The first gap of a non-separable three-dimensional optical lattice, without searching the zone

An atom in the infinite continuum has H = −(∂x² + 2∂y² + ∂z²) + V, of period 2π in each coordinate, with

V = −1.5 C₁ − C₂ − 1.5 C₃ + 0.2 C₄ − 0.5 C₅ + 0.6 C₆
C₁ = cos x
C₂ = cos y
C₃ = cos z
C₄ = cos x cos y
C₅ = cos x cos z
C₆ = cos y cos z

All quantities are dimensionless, and Eₙ(k) is the nth Bloch level. Bound Δ = min E₂(k) − max E₁(k).

Bounds are rounded outwards (lower ones down, upper ones up). Percentages and bounds on Δ come from the printed numbers.

First compare with separable potentials. For factors in [−1, 1], a product falls short of 1 by at most the sum of their shortfalls, and is at most the mean of their squares. Both bounds are exact at the origin:

−1 + cos x + cos y ≤ C₄ ≤ 1/2 + (1/4) cos 2x + (1/4) cos 2y
−1 + cos x + cos z ≤ C₅ ≤ 1/2 + (1/4) cos 2x + (1/4) cos 2z
−1 + cos y + cos z ≤ C₆ ≤ 1/2 + (1/4) cos 2y + (1/4) cos 2z
V ≥ V₋ = −1.05 − 1.3 cos x − 0.125 cos 2x − 0.2 cos y − 0.9 cos z − 0.125 cos 2z
V ≤ V₊ = 0.9 − 2 cos x + 0.05 cos 2x − cos y + 0.2 cos 2y − 2 cos z + 0.15 cos 2z

Their bands are sums of one-dimensional bands, whose edges are periodic or antiperiodic levels. Leaving out the constants:

axis | V₋: band 1 starts above | V₋: band 2 starts above | V₊: band 1 ends below
x | −0.603 | 0.664 | −1.048
y | −0.010 | 0.597 | −0.035
z | −0.341 | 0.603 | −1.018

So E₁ ≤ 0.9 − 1.048 − 0.035 − 1.018 = −1.201 and, exciting along y, E₂ ≥ −1.05 − 0.603 + 0.597 − 0.341 = −1.397. These bounds overlap, so they don't decide whether there is a gap.

Next put walls at x, y, z = ±π. Every Bloch state is allowed by free (Neumann) walls, and every state within hard (Dirichlet) walls obeys any Bloch condition. So at all k, E₂ is at least the second free level N₂, and E₁ at most the first hard level D₁. The box's states separate by parity. Term by term V ≥ −(1.5×1 + 1×1 + 1.5×1 + 0.2×1 + 0.5×1 + 0.6×1) = −5.3, and subdividing the cell proves V ≥ v = −3.71.

The factor cosⁿ(x/2) vanishes on the walls, and has ⟨−∂x²⟩ = n²/(8n − 4) and ⟨cos hx⟩ = n!²/[(n − h)!(n + h)!]. The product with n = 3, 1 and 3 has kinetic energy 9/20 + 1/2 + 9/20, and ⟨C₁⟩ = 3/4, ⟨C₂⟩ = 1/2, ⟨C₃⟩ = 3/4, ⟨C₄⟩ = 3/8, ⟨C₅⟩ = 9/16 and ⟨C₆⟩ = 3/8. So D₁ ≤ −1.331.

N₂ is the least of the second all-even free level and the other parities' lowest ones.

In large bases of sines and cosines, Ritz's method and a Schur complement, with V ≥ −3.71 on the omitted functions, give:

walls | first function | its energy | lowest level | second level
free | 1 | 0 | [−1.723, −1.722] | [0.307, 0.308]
free | sin(z/2) | 1 | [−0.271, −0.270] | –
free | sin(y/2) | 1 | [−0.98426, −0.98425] | –
free | sin(x/2) | 1 | [−0.192, −0.191] | –
free | sin(y/2) sin(z/2) | 2.15 | [0.726, 0.727] | –
free | sin(x/2) sin(z/2) | 1.875 | [1.006, 1.007] | –
free | sin(x/2) sin(y/2) | 2.05 | [0.639, 0.640] | –
free | sin(x/2) sin(y/2) sin(z/2) | 3.075 | [2.158, 2.159] | –
hard | cos(x/2) cos(y/2) cos(z/2) | −0.925 | [−1.37866, −1.37865] | –

So N₂ ≥ −0.98426, from the sin(y/2) level, D₁ ≤ −1.37865, and Δ ≥ 0.39439. Conversely, E₂ ≤ −0.98425 at k = (0, 1/2, 0) and E₁ ≥ −1.37866 at (1/2, 1/2, 1/2), so Δ ≤ 0.39441. Reflected in the walls, a box's states are Bloch states, and here the walls lose nothing within the precision. Smaller bases, with at least one function for each level, fall short of that upper bound on Δ as follows.

kinetic energy up to | free functions | N₂ ≥ | D₁ ≤ | Δ ≥ | relative shortfall | time
1 | 10 | −2.97 | −0.92 | −2.05 | 620% | 0.1 s
2.5 | 26 | −1.45 | −0.92 | −0.53 | 234% | 0.3 s
5 | 59 | −1.11 | −1.36 | 0.25 | 37% | 77 ms
10 | 138 | −0.9851 | −1.3784 | 0.3933 | 0.28% | 89 ms
20 | 343 | −0.98426 | −1.37865 | 0.39439 | 0.0051% | 0.1 s

Moving one pair of walls to 0 and 2π gives N₂ ≥ −1.715 and D₁ ≤ 0.108 for x; N₂ ≥ −1.4 and D₁ ≤ −0.973 for y; N₂ ≥ −1.714 and D₁ ≤ −0.042 for z. Each of these fails to separate the bands.